Electron capture from hydrogen (n = 2) into Na¹⁰⁺ (n = 13)

An electron in ℝ³ has H = −½Δ − 11/r_A − 1/r_B in atomic units, with A and B fixed R apart. In ξ = (r_A+r_B)/R and η = (r_B−r_A)/R, the level 13oσ of NaH¹¹⁺ has axial angular momentum m = 0, one node in ξ and 11 nodes in η, and 14qσ has one more in η (the names are those of the united atom). How close do their energies E come for 30 ≤ R ≤ 45?

Bounds are rounded outwards (lower ones down, upper ones up). Percentages and the tables' bounds on the gap come from the printed numbers.

A's n = 13 parabolic state with n₁ = 1, n₂ = 11 has E ≈ −0.3580 − 1/R − 195/(11R²) − 301.7/R³, and B's n = 2 state with n₂ = 0 has E ≈ −1/8 − 11/R + 33/R² − 66/R³. To order 1/R these uncertified curves meet at 10/(315/1352) = 42.9, and with all their terms at 36.1. Their combinations have 11 + 0 = 11 or 12 nodes in η.

With E = −2p²/R², 2r_Ar_B(H−E) is the sum of X = −∂(ξ²−1)∂ + p²(ξ²−1) − 12Rξ on ξ > 1 and Y = −∂(1−η²)∂ + p²(1−η²) − 10Rη on |η| < 1. Both levels use X's second eigenvalue α, with Y's twelfth or 13th β. Those never coincide, so 13oσ and 14qσ can't cross. As α + β grows with p and vanishes at a level, the level is above a trial energy exactly when α + β > 0 there. On Laguerre and Legendre series, X and Y are diagonal plus a sum of squares. Dropping the squares beyond a cut gives exact floors under α and β, and zeroing the coefficients beyond it gives ceilings.
At R = 36 and p = 16.3, 13oσ has α ≤ −376.2 and β ≤ 374.3, so α + β ≤ −1.9, and 14qσ has α ≥ −376.3 and β ≥ 376.6, so α + β ≥ 0.3. In Y, 265.7(1−η²) − 360.0η crests at η = −0.68 with the value 387.6, 13.4 above 13oσ's β ≈ 374.2, so the electron has to tunnel from B to A.

At 36, cuts at N Laguerre and L Legendre terms give:
N | L | 13oσ | 14qσ | apart by at least | time
3 | 20 | [−1.13, −0.38] | [−0.87, −0.34] | overlap | 20 ms
4 | 23 | [−0.625, −0.410] | [−0.622, −0.381] | overlap | 20 ms
4 | 26 | [−0.478, −0.410] | [−0.428, −0.401] | overlap | 20 ms
5 | 29 | [−0.4162, −0.4132] | [−0.4103, −0.4083] | 0.0029 | 30 ms
5 | 32 | [−0.41400, −0.41369] | [−0.40919, −0.40878] | 0.0045 | 30 ms
6 | 32 | [−0.41377, −0.41371] | [−0.40886, −0.40880] | 0.00485 | 30 ms

From 30 to 45 the two trade places. The last column has each one's probability (uncertified) of being on B's side of the crest in Y's potential.
R | 13oσ | 14qσ | gap ≤ | on B
30 | [−0.465, −0.464] | [−0.431, −0.430] | 0.035 | 0.83, 0.16
34 | [−0.429, −0.428] | [−0.417, −0.416] | 0.013 | 0.81, 0.18
35.5 | [−0.4168, −0.4167] | [−0.4112, −0.4111] | 0.0057 | 0.57, 0.41
36 | [−0.413724, −0.413723] | [−0.408815, −0.408814] | 0.00491 | 0.36, 0.62
36.5 | [−0.4115, −0.4114] | [−0.4061, −0.4060] | 0.0055 | 0.17, 0.81
38 | [−0.407, −0.406] | [−0.397, −0.396] | 0.011 | 0.02, 0.96
45 | [−0.395, −0.394] | [−0.356, −0.355] | 0.040 | <0.01, 0.99

A table says nothing between its rows, but the product RE falls as R grows, by the virial theorem. So on a stretch [x, y] the gap is at least (y × 14qσ's floor at y − x × 13oσ's ceiling at x)/y. For instance,
on [41.2, 45], (41.2×0.399 − 45×0.356)/45 ≥ 0.00930;
on [39.1, 41.2], (39.1×0.404 − 41.2×0.377)/41.2 ≥ 0.00640;
on [38, 39.1], (38×0.406 − 39.1×0.389)/39.1 ≥ 0.00557;
on [36.21, 36.47], (36.21×0.4126 − 36.47×0.4062)/36.47 ≥ 0.00345;
on [35.98, 36.21], (35.98×0.4138 − 36.21×0.4077)/36.21 ≥ 0.00347;
on [35.74, 35.98], (35.74×0.4151 − 35.98×0.409)/35.98 ≥ 0.00333;
on [30.8, 33.1], (30.8×0.456 − 33.1×0.42)/33.1 ≥ 0.00431;
on [30, 30.8], (30×0.464 − 30.8×0.429)/30.8 ≥ 0.0229.
15 stretches prove a gap of at least 0.00300, 29 stretches (1.0 s) prove 0.00450, and 63 stretches (2.1 s) prove 0.00483. So the least gap is in [0.00483, 0.00491], which fixes it to 1.7%; its top end is 3.9% of hydrogen's n = 2 binding energy.

The slopes of the two series differ by 10/R² − 101/R³ − 707/R⁴ = 0.00513 at R = 36.0. With that, Landau–Zener theory (no bound) gives even odds of capture in one passage at the radial speed π(0.00491)²/(2 ln 2 × 0.00513) = 0.011.